Three lower bounds compared for a quadratic-plus-quartic potential in three dimensions

(a) A particle in three dimensions has H = −∇² + V with V = r⁴/5 + 4r² (ħ²/2m = 1). E₀ is its lowest energy with angular momentum ℓ = 3. Bound E₀ by a solvable potential, by a factorization and by Temple's inequality.
(b) As in (a), with V = 2r⁴ + 4r².

Bounds are rounded outwards (lower ones down, upper ones up), and energy variances are rounded up. Gaps, percentages and ratios of misses come from the rounded numbers as printed.

(a) Writing ψ = r³Yf(r), with Y a spherical harmonic, makes f a radial function in 9 dimensions, with ∇²f = f″ + 8f′/r and weight r⁸.

The harmonic potential V₀ = 121r²/25 has levels eₙ = (11/5)(4n + 9). Since
  V − V₀ + 441/500 = r⁴/5 − 21r²/25 + 441/500 = (1/5)(r² − 21/10)² ≥ 0
min–max gives E₀ ≥ 99/5 − 441/500 = 9459/500.

For real W(r), integrating ‖f′ + Wf‖² by parts gives H = A†A + U, with A = d/dr + W and U = V + div W − W², where div W = W′ + 8W/r (it is enough to treat f that vanish near r = 0). As A†A ≥ 0, E₀ ≥ inf U, and a number lies under U if the difference can be written with no negative term. With W = br² + ar, U = (1/5 − b²)r⁴ − 2abr³ + (4 − a²)r² + 10br + 9a, and inf U is largest near a = 2.11 and b = 0.0679. For W = 7r²/100 + 53r/25,
  div W = 7r/10 + 477/25 and W² = 49r⁴/10000 + 371r³/1250 + 2809r²/625
  U = 1951r⁴/10000 − 371r³/1250 − 309r²/625 + 7r/10 + 477/25
  U − 949/50 = r(r − 8/5)²(1951r/10000 + 2047/6250) + (847/15625)(r − 4/3)² + 2861r/468750 + 1021/281250 ≥ 0
so E₀ ≥ 949/50 = 18.98.

Let E₁ be the next level in this sector. The harmonic potential V₀ = 49r²/9 has levels eₙ = (7/3)(4n + 9). Since
  V − V₀ + 21/8 = r⁴/5 − 13r²/9 + 21/8 = (1/5)(r² − 65/18)² + 11/648 ≥ 0
min–max gives E₁ ≥ 91/3 − 21/8 = 665/24 > 55/2. If E₁ ≥ ρ, then (H − E₀)(H − ρ) ≥ 0, so a state of mean energy η < ρ and variance σ² gives Temple's bounds η − σ²/(ρ − η) ≤ E₀ ≤ η.

For f = φ = e^(−9r²/8), (H − 81/4)f = (r⁴/5 − 17r²/16)φ. Averaging over the normalized φ², ⟨rⁿ⁺²⟩/⟨rⁿ⟩ = 2(n + 9)/9, so ⟨r²⟩ = 2, ⟨r⁴⟩ = 44/9, ⟨r⁶⟩ = 1144/81 and ⟨r⁸⟩ = 11440/243. Then
  (f, (H − 81/4)f) = ⟨r⁴/5 − 17r²/16⟩ = 44/45 − 17/8 = −413/360
  ‖(H − 81/4)f‖² = ⟨r⁸/25 − 17r⁶/40 + 289r⁴/256⟩ = 2288/1215 − 2431/405 + 3179/576 = 21769/15552
so η = 81/4 − 413/360 = 6877/360 and σ² = 21769/15552 − (413/360)² < 0.0837. Thus E₀ ≥ 6877/360 − 0.0837/(55/2 − 6877/360) > 19.0928.

So 19.0928 ≤ E₀ ≤ 19.1028, a gap of 0.052% of the height above the bottom of the well. Numerically (uncertified) E₀ ≈ 19.09796. On the same scale the lower bounds 18.9180, 18.9800 and 19.0928 miss it by 0.94%, 0.62% and 0.027%, and the upper by 0.025%. Here Temple's inequality comes 0.11796/0.00516 ≈ 23 times closer than the factorization.

(b) The harmonic potential V₀ = 9r² has levels eₙ = 3(4n + 9). Since
  V − V₀ + 25/8 = 2r⁴ − 5r² + 25/8 = 2(r² − 5/4)² ≥ 0
min–max gives E₀ ≥ 27 − 25/8 = 191/8.

With W = br² + ar, U = (2 − b²)r⁴ − 2abr³ + (4 − a²)r² + 10br + 9a, and inf U is largest near a = 2.71 and b = 0.391. For W = r²/3 + 11r/4,
  div W = 10r/3 + 99/4 and W² = r⁴/9 + 11r³/6 + 121r²/16
  U = 17r⁴/9 − 11r³/6 − 57r²/16 + 10r/3 + 99/4
  U − 609/25 = (r − 6/5)²(17r²/9 + 27r/10 + 91/7200) + (1331/7200)(r − 78/55)² ≥ 0
so E₀ ≥ 609/25 = 24.36.

The harmonic potential V₀ = 49r²/4 has levels eₙ = (7/2)(4n + 9). Since
  V − V₀ + 43/5 = 2r⁴ − 33r²/4 + 43/5 = 2(r² − 33/16)² + 59/640 ≥ 0
min–max gives E₁ ≥ 91/2 − 43/5 = 369/10.

For f = φ = e^(−5r²/3), (H − 30)f = (2r⁴ − 64r²/9)φ. Averaging over the normalized φ², ⟨rⁿ⁺²⟩/⟨rⁿ⟩ = 3(n + 9)/20, so ⟨r²⟩ = 27/20, ⟨r⁴⟩ = 891/400, ⟨r⁶⟩ = 34749/8000 and ⟨r⁸⟩ = 312741/32000. Then
  (f, (H − 30)f) = ⟨2r⁴ − 64r²/9⟩ = 891/200 − 48/5 = −1029/200
  ‖(H − 30)f‖² = ⟨4r⁸ − 256r⁶/9 + 4096r⁴/81⟩ = 312741/8000 − 15444/125 + 2816/25 = 45089/1600
so η = 30 − 1029/200 = 4971/200 and σ² = 45089/1600 − (1029/200)² = 2137/1250. Thus E₀ ≥ 4971/200 − (2137/1250)/(369/10 − 4971/200) > 24.713.

So 24.713 ≤ E₀ ≤ 24.855, a gap of 0.57% of the height above the bottom of the well. Numerically (uncertified) E₀ ≈ 24.7937. On the same scale the lower bounds 23.875, 24.360 and 24.713 miss it by 3.7%, 1.7% and 0.33%, and the upper by 0.25%. Here Temple's inequality comes 0.4337/0.0807 ≈ 5.4 times closer than the factorization.